Moment hierarchy for the spin-1/2 XYZ model on a modulated diamond lattice, J = (0.2, 1), η = 0.5, Δ = 0.2

Spins 1/2 with Pauli matrices X, Y, Z sit on an infinite diamond lattice with a periodic pattern of couplings. Its 3D cell has two sites (A1, A2), and A2(0,1,0) is A2 shifted by (0,1,0) cells. Each cell's four bonds form two symmetry classes:
class 1, J₁ = 0.2: A1–A2(0,1,0) (making dimers)
class 2, J₂ = 1: A1–A2, A1–A2(1,0,0), A1–A2(0,0,−1) (making sheets)
H = Σ J (XᵢXⱼ + η YᵢYⱼ + Δ ZᵢZⱼ) counts each bond once, with η = 0.5 and Δ = 0.2. Bound the ground-state energy per site, e.

Bounds and proved ranges are rounded outwards (lower ends down, upper ends up). Gaps and percentages come from the printed numbers.

Let x₁, x₂ be the means of ⟨XX⟩ over each class, y₁, y₂ those of ⟨YY⟩ over each class and z₁, z₂ those of ⟨ZZ⟩ over each class. Then e = 0.1 x₁ + 1.5 x₂ + 0.05 y₁ + 0.75 y₂ + 0.02 z₁ + 0.3 z₂. Squares give a first bound. Products are symmetrized, so that anticommuting strings cancel, and a string outside H is bounded by ±1.
Call A1 site 0 and A2(0,1,0), A2, A2(1,0,0), A2(0,0,−1) sites 1 to 4, with T₁ = X₀X₁, T₂ = X₀X₂+X₀X₃+X₀X₄, T₃ = Y₀Y₁, T₄ = Y₀Y₂+Y₀Y₃+Y₀Y₄, T₅ = Z₀Z₁ and T₆ = Z₀Z₂+Z₀Z₃+Z₀Z₄. For V = 4.17 + 0.15 T₁ + T₂ + 0.02 T₃ + 0.55 T₄ + 0.1 T₅ + 0.33 T₆,
  0 ≤ V² = 17.3889 + 1.251 T₁ + 8.34 T₂ + 0.1668 T₃ + 4.587 T₄ + 0.834 T₅ + 2.7522 T₆ + 0.0225 T₁² + 0.3 T₁T₂ + 0.006 T₁T₃ + 0.165 T₁T₄ + 0.03 T₁T₅ + 0.099 T₁T₆ + T₂² + 0.04 T₂T₃ + 1.1 T₂T₄ + 0.2 T₂T₅ + 0.66 T₂T₆ + 0.0004 T₃² + 0.022 T₃T₄ + 0.004 T₃T₅ + 0.0132 T₃T₆ + 0.3025 T₄² + 0.11 T₄T₅ + 0.363 T₄T₆ + 0.01 T₅² + 0.066 T₅T₆ + 0.1089 T₆².
On average T₁ = x₁, T₂ = 3x₂, T₃ = y₁, T₄ = 3y₂, T₅ = z₁, T₆ = 3z₂, T₁² = 1, T₁T₂ ≤ 3, T₁T₃ = −z₁, T₁T₄ = 0, T₁T₅ = −y₁, T₁T₆ = 0, T₂² ≤ 9, T₂T₃ = 0, T₂T₄ = −3z₂, T₂T₅ = 0, T₂T₆ = −3y₂, T₃² = 1, T₃T₄ ≤ 3, T₃T₅ = −x₁, T₃T₆ = 0, T₄² ≤ 9, T₄T₅ = 0, T₄T₆ = −3x₂, T₅² = 1, T₅T₆ ≤ 3 and T₆² ≤ 9, so 1.247 x₁ + 23.931 x₂ + 0.1368 y₁ + 11.781 y₂ + 0.828 z₁ + 4.9566 z₂ ≥ −31.2884.
Multiplying by 0.06268 gives e ≥ −1.96116 + R, with the remainder R = 0.02184 x₁ + 0.000005 x₂ + 0.04143 y₁ + 0.01157 y₂ − 0.0319 z₁ − 0.01068 z₂ (rounded away from zero). Since x₁ ≥ −1, x₂ ≥ −1, y₁ ≥ −1, y₂ ≥ −1, z₁ ≤ 1 and z₂ ≤ 1, R ≥ −0.11743. So e ≥ −2.0786.

Any state bounds e from above. These repeat a unit along the given cell vectors, perhaps with commuting or disjoint gates on top, so that interval arithmetic can evaluate them on the infinite lattice.
optimized unit | repeated by | e ≤
two unentangled spins | (1,0,0) (0,1,0) (0,0,1) | −1.6 + 10⁻⁶
two spins with 4 commuting gates exp(−iθSᶻSᶻ), one a bond, in local axes | (1,0,0) (0,1,0) (0,0,1) | −1.6813
one 16-site cluster | (2,−1,1) (1,1,0) (0,2,2) | −1.6656
one 16-site cluster joined by four 4-site gates | (2,−1,1) (1,1,0) (0,2,2) | −1.6825

The matrix ⟨P†Q⟩ over any list of operators is positive semidefinite in every state. A ground state averaged over symmetries keeps its energy, so entries can be equated under translations and 12 point operations, and many vanish or coincide by spin symmetries and time reversal. Optimizing over the remaining entries, or moments, is a semidefinite program, whose dual certificate is verified in interval arithmetic. The list is centred on A1, with 1 included, and reach is the sum of an operator's sites' distances from the centre, in bonds. For example, with A1, A2(0,1,0), A2, A2(1,0,0) as sites 0 to 3, the matrix's real part includes
P \ Q | X₀ | X₁ | X₂ | iZ₀Y₂ | iZ₀Y₃
X₀ | 1 | x₁ | x₂ | y₂ | y₂
X₁ | x₁ | 1 | ⟨X₁X₂⟩ | 0 | 0
X₂ | x₂ | ⟨X₁X₂⟩ | 1 | −z₂ | 0
iZ₀Y₂ | y₂ | 0 | −z₂ | 1 | ⟨Y₂Y₃⟩
iZ₀Y₃ | y₂ | 0 | 0 | ⟨Y₂Y₃⟩ | 1

rung | operators added (how many) | moments | e ≥ | relative gap to −1.6825 | seconds
1 | X, Y, Z to reach 1 (15); H's own bond strings to reach 1 (12) | 12 | −1.7741 | 5.4% | <0.1
2 | X, Y, Z to reach 3 (123); H's own bond strings to reach 3 (48) | 249 | −1.7741 | 5.4% | 0.1
3 | other Pauli strings on bonds to reach 3 (96) | 420 | −1.7001 | 1.0% | 0.2
4 | products of spins two steps apart to reach 2 (162) | 1089 | −1.6947 | 0.73% | 1
5 | three-spin products to reach 2 (162) | 1287 | −1.6900 | 0.45% | 2
6 | H's own bond strings to reach 5 (156); other Pauli strings on bonds to reach 5 (312); three-spin products to reach 3 (486) | 4056 | −1.6859 | 0.20% | 32
Three-spin products live on connected triples.

Starting from rung 5's −1.6900, each group of operators is either dropped or extended by one shell, and the extensions' gains were used to choose rung 6:
operators | e ≥ if dropped | next reach (how many) | moments | e ≥ if extended
X, Y, Z | −1.6926 | 4 (249) | 2421 | −1.6896
H's own bond strings | −1.6901 | 5 (156) | 2211 | −1.6881
other Pauli strings on bonds | −1.6921 | 5 (312) | 2499 | −1.6872
products of spins two steps apart | −1.6916 | not run | – | –
three-spin products | −1.6947 | 3 (486) | 1920 | −1.6873
Dropping three-spin products costs most, 0.0047 or 63% of that rung's gap. Adding other Pauli strings on bonds gained 0.074 at first, but only 0.0021 of that is lost by dropping them now.

Rung 6 raises the −2.0786 worked out above to −1.6859, with a separate certificate that isn't printed. So −1.6859 ≤ e ≤ −1.6825, which is 0.0825 to 0.0859 below the unentangled state's −1.6. Diagonalizing 16 sites with periods (2,−1,0) (1,0,2) (0,2,0) gives an uncertified −1.6860, which the lower bound rules out for the infinite lattice. Minimizing and maximizing a mean under rung 5 and e ≤ −1.6825 bounds it too.
symmetry-averaged mean | rung 6, uncertified | best trial state | proved range
x₁ | −0.918 | −0.927 | −0.956 to −0.800
x₂ | −0.946 | −0.951 | −0.971 to −0.903
y₁ | −0.026 | 0.000 | not run
y₂ | −0.167 | −0.157 | not run
z₁ | −0.023 | 0.000 | not run
z₂ | −0.160 | −0.153 | −0.220 to −0.120
XX on A1–A1(1,0,0) (2 steps) | 0.920 | not run | 0.856 to 0.956
XX on A1–A1(0,1,0) (2 steps) | 0.917 | not run | 0.800 to 0.956
XX on A1–A2(1,1,0) (3 steps) | −0.917 | not run | −0.957 to −0.798
XX on A1–A2(1,−1,0) (3 steps) | −0.917 | not run | not run
XX on A1–A1(1,1,1) (4 steps) | 0.917 | not run | not run

At other values of Δ, rung 5 and a state with commuting gates, its repeating unit and angles chosen afresh for each row, give these bounds, beside some of the rung's uncertified means:
Δ | e ≥ | e ≤ | relative gap | z₁ | z₂ | XX on A1–A1(1,0,0)
−0.4 | −1.6019 | −1.6017 | 0.012% | −0.004 | −0.02 | 1.00
−0.2 | −1.6166 | −1.6153 | 0.080% | −0.01 | −0.07 | 0.98
0 | −1.6459 | −1.6422 | 0.23% | −0.02 | −0.12 | 0.95
0.4 | −1.7491 | −1.7316 | 1.0% | −0.03 | −0.22 | 0.86
0.6 | −1.8242 | −1.7916 | 1.8% | −0.05 | −0.28 | 0.79
1 | −2.0540 | −1.9357 | 6.1% | −0.32 | −0.58 | 0.39